A sum of squares for free fermions on a triangular prism

The c are fermion operators, and n = c†c. There are N particles. Enclose the lowest eigenvalue E₀ of
  (a) H = −(c†₁c₂ + c†₁c₃ − 2c†₁c₄ + c†₂c₃ − 2c†₂c₅ − 2c†₃c₆ + c†₄c₅ + c†₄c₆ + c†₅c₆ + h.c.); N = 3
  (b) H = −(c†₁c₂ + c†₁c₃ + c†₁c₄ + c†₂c₃ + c†₂c₅ + c†₃c₆ + c†₄c₅ + c†₄c₆ + c†₅c₆ + h.c.); N = 4
  (c) H = −(3c†₁c₂ + 3c†₁c₃ + c†₁c₄ + 3c†₂c₃ + c†₂c₅ + c†₃c₆ + 3c†₄c₅ + 3c†₄c₆ + 3c†₅c₆ + h.c.); N = 2

(a) The aim is to write the energy as a constant plus squares A†A, whose means cannot be negative. H is unchanged by complex conjugation and the site permutations (1 5 3 4 2 6) and (1 2)(4 5). Average the ground state over the group that these generate, and write ≃ between operators that then have equal means. Then H ≃ −12c†₁c₂ + 12c†₁c₄. Take
  A₁ = c₁ − c₃ + c₄ − c₆
    A₁†A₁ = n₁ + n₃ + n₄ + n₆ − (c†₁c₃ − c†₁c₄ + c†₁c₆ + c†₃c₄ − c†₃c₆ + c†₄c₆ + h.c.) ≃ 4n₁ − 4c†₁c₂ + 4c†₁c₄ − 4c†₁c₅
  A₂ = c†₁ + c†₂ + c†₃ − c†₄ − c†₅ − c†₆
    A₂†A₂ = 6 − n₁ − n₂ − n₃ − n₄ − n₅ − n₆ − (c†₁c₂ + c†₁c₃ − c†₁c₄ − c†₁c₅ − c†₁c₆ + c†₂c₃ − c†₂c₄ − c†₂c₅ − c†₂c₆ − c†₃c₄ − c†₃c₅ − c†₃c₆ + c†₄c₅ + c†₄c₆ + c†₅c₆ + h.c.) ≃ 6 − 6n₁ − 12c†₁c₂ + 6c†₁c₄ + 12c†₁c₅
  (Σn − 3) ≃ −3 + 6n₁, whose mean is 0
Let W = 3A₁†A₁ + A₂†A₂ − (Σn − 3), and compare it with the energy term by term:
operator | coefficient in W | in 2H
c†₁c₂ | 3·(−4) − 12 = −24 | −24
c†₁c₄ | 3·4 + 6 = 18 | 24
n₁ | 3·4 − 6 − 6 = 0 | 0
c†₁c₅ | 3·(−4) + 12 = 0 | 0
1 | 6 + 3 = 9 | 0
So 2H ≃ W − 9 + 6c†₁c₄. As ⟨W⟩ ≥ 0 and products of n's have means in [0, 1] and the other terms in [−½, ½], E₀ ≥ (−9 − 3)/2 = −6.

For an upper bound, take the product (unnormalized; a ket lists its sites' occupations, and its own creation operators stand in the order of those sites):
  |10⟩ − |01⟩ on sites 1 and 4, with ⟨c†₁c₄⟩ = −1/2
  |10⟩ − |01⟩ on sites 2 and 5, with ⟨c†₂c₅⟩ = −1/2
  |10⟩ − |01⟩ on sites 3 and 6, with ⟨c†₃c₆⟩ = −1/2
The blocks are created one after another. Between two of them, hopping has mean 0, and densities are independent. This gives 12·(−1/2) = −6 from the hopping. So ⟨H⟩ = −6. The bounds meet, so E₀ = −6.

(b) Average as before. Then H ≃ −12c†₁c₂ − 6c†₁c₄. Take
  A₁ = c₁ − c₂ − c₄ + c₅
    A₁†A₁ = n₁ + n₂ + n₄ + n₅ − (c†₁c₂ + c†₁c₄ − c†₁c₅ − c†₂c₄ + c†₂c₅ + c†₄c₅ + h.c.) ≃ 4n₁ − 4c†₁c₂ − 4c†₁c₄ + 4c†₁c₅
  A₂ = 6c†₁ + 12c†₂ + 6c†₃ + 5c†₅
    A₂†A₂ = 241 − 36n₁ − 144n₂ − 36n₃ − 25n₅ − (72c†₁c₂ + 36c†₁c₃ + 30c†₁c₅ + 72c†₂c₃ + 60c†₂c₅ + 30c†₃c₅ + h.c.) ≃ 241 − 241n₁ − 360c†₁c₂ − 120c†₁c₄ − 120c†₁c₅
  (Σn − 4) ≃ −4 + 6n₁, whose mean is 0
Let W = 30A₁†A₁ + A₂†A₂ + 20(Σn − 4):
operator | in W | in 40H
c†₁c₂ | 30·(−4) − 360 = −480 | −480
c†₁c₄ | 30·(−4) − 120 = −240 | −240
n₁ | 30·4 − 241 + 20·6 = −1 | 0
c†₁c₅ | 30·4 − 120 = 0 | 0
1 | 241 + 20·(−4) = 161 | 0
So 40H ≃ W − 161 + n₁. Thus E₀ ≥ −4.025.

For an upper bound, take the state:
  |111100⟩ + |111010⟩ + |111001⟩ − |110101⟩ − |110011⟩ + |101110⟩ − |101011⟩ + |100111⟩ + |011110⟩ + |011101⟩ + |010111⟩ + |001111⟩ on sites 1, 2, 3, 4, 5 and 6, with ⟨c†₁c₂⟩ = ⟨c†₁c₃⟩ = ⟨c†₂c₃⟩ = ⟨c†₄c₅⟩ = ⟨c†₄c₆⟩ = ⟨c†₅c₆⟩ = 1/6, ⟨c†₁c₄⟩ = ⟨c†₂c₅⟩ = ⟨c†₃c₆⟩ = 1/3
This gives −12·(1/6) − 6·(1/3) = −4 from the hopping. So ⟨H⟩ = −4.

Hence −4.025 ≤ E₀ ≤ −4, a gap of 0.63% of the energy that the trial state gains by hopping (4). Numerically (uncertified) E₀ ≈ −4.0000, so the lower bound has all of the slack. Of the unrounded lower bound's slack in the ground state, in shares rounded to add up, the squares in turn hold 0%, 33%, and the leftover terms 67%.

(c) Average as before. Then H ≃ −36c†₁c₂ − 6c†₁c₄. Take
  A₁ = 4c₁ − 5c₂ − 5c₄ + 4c₅
    A₁†A₁ = 16n₁ + 25n₂ + 25n₄ + 16n₅ − (20c†₁c₂ + 20c†₁c₄ − 16c†₁c₅ − 25c†₂c₄ + 20c†₂c₅ + 20c†₄c₅ + h.c.) ≃ 82n₁ − 80c†₁c₂ − 80c†₁c₄ + 82c†₁c₅
  A₂ = c†₂ + c†₃ + 11c†₄ + 10c†₅ + 10c†₆
    A₂†A₂ = 323 − n₂ − n₃ − 121n₄ − 100n₅ − 100n₆ − (c†₂c₃ + 11c†₂c₄ + 10c†₂c₅ + 10c†₂c₆ + 11c†₃c₄ + 10c†₃c₅ + 10c†₃c₆ + 110c†₄c₅ + 110c†₄c₆ + 100c†₅c₆ + h.c.) ≃ 323 − 323n₁ − 642c†₁c₂ − 40c†₁c₄ − 84c†₁c₅
  (Σn − 2) ≃ −2 + 6n₁, whose mean is 0
Let W = A₁†A₁ + A₂†A₂ + 40(Σn − 2):
operator | in W | in 20H
c†₁c₂ | −80 − 642 = −722 | −720
c†₁c₄ | −80 − 40 = −120 | −120
n₁ | 82 − 323 + 40·6 = −1 | 0
c†₁c₅ | 82 − 84 = −2 | 0
1 | 323 + 40·(−2) = 243 | 0
So 20H ≃ W − 243 + n₁ + 2c†₁c₂ + 2c†₁c₅. Thus E₀ ≥ (−243 − 1 − 1)/20 = −49/4 = −12.25.

For an upper bound, take the product:
  |100⟩ + |010⟩ + |001⟩ on sites 1, 2 and 3, with ⟨c†₁c₂⟩ = ⟨c†₁c₃⟩ = ⟨c†₂c₃⟩ = 1/3
  |100⟩ + |010⟩ + |001⟩ on sites 4, 5 and 6, with ⟨c†₄c₅⟩ = ⟨c†₄c₆⟩ = ⟨c†₅c₆⟩ = 1/3
This gives −36·(1/3) = −12 from the hopping. So ⟨H⟩ = −12.

Hence −12.25 ≤ E₀ ≤ −12, a gap of 2.1% of the energy that the trial state gains by hopping (12). Numerically E₀ ≈ −12.0000, so the lower bound has all of the slack. The squares hold 13%, 27%, and the leftover terms 60%.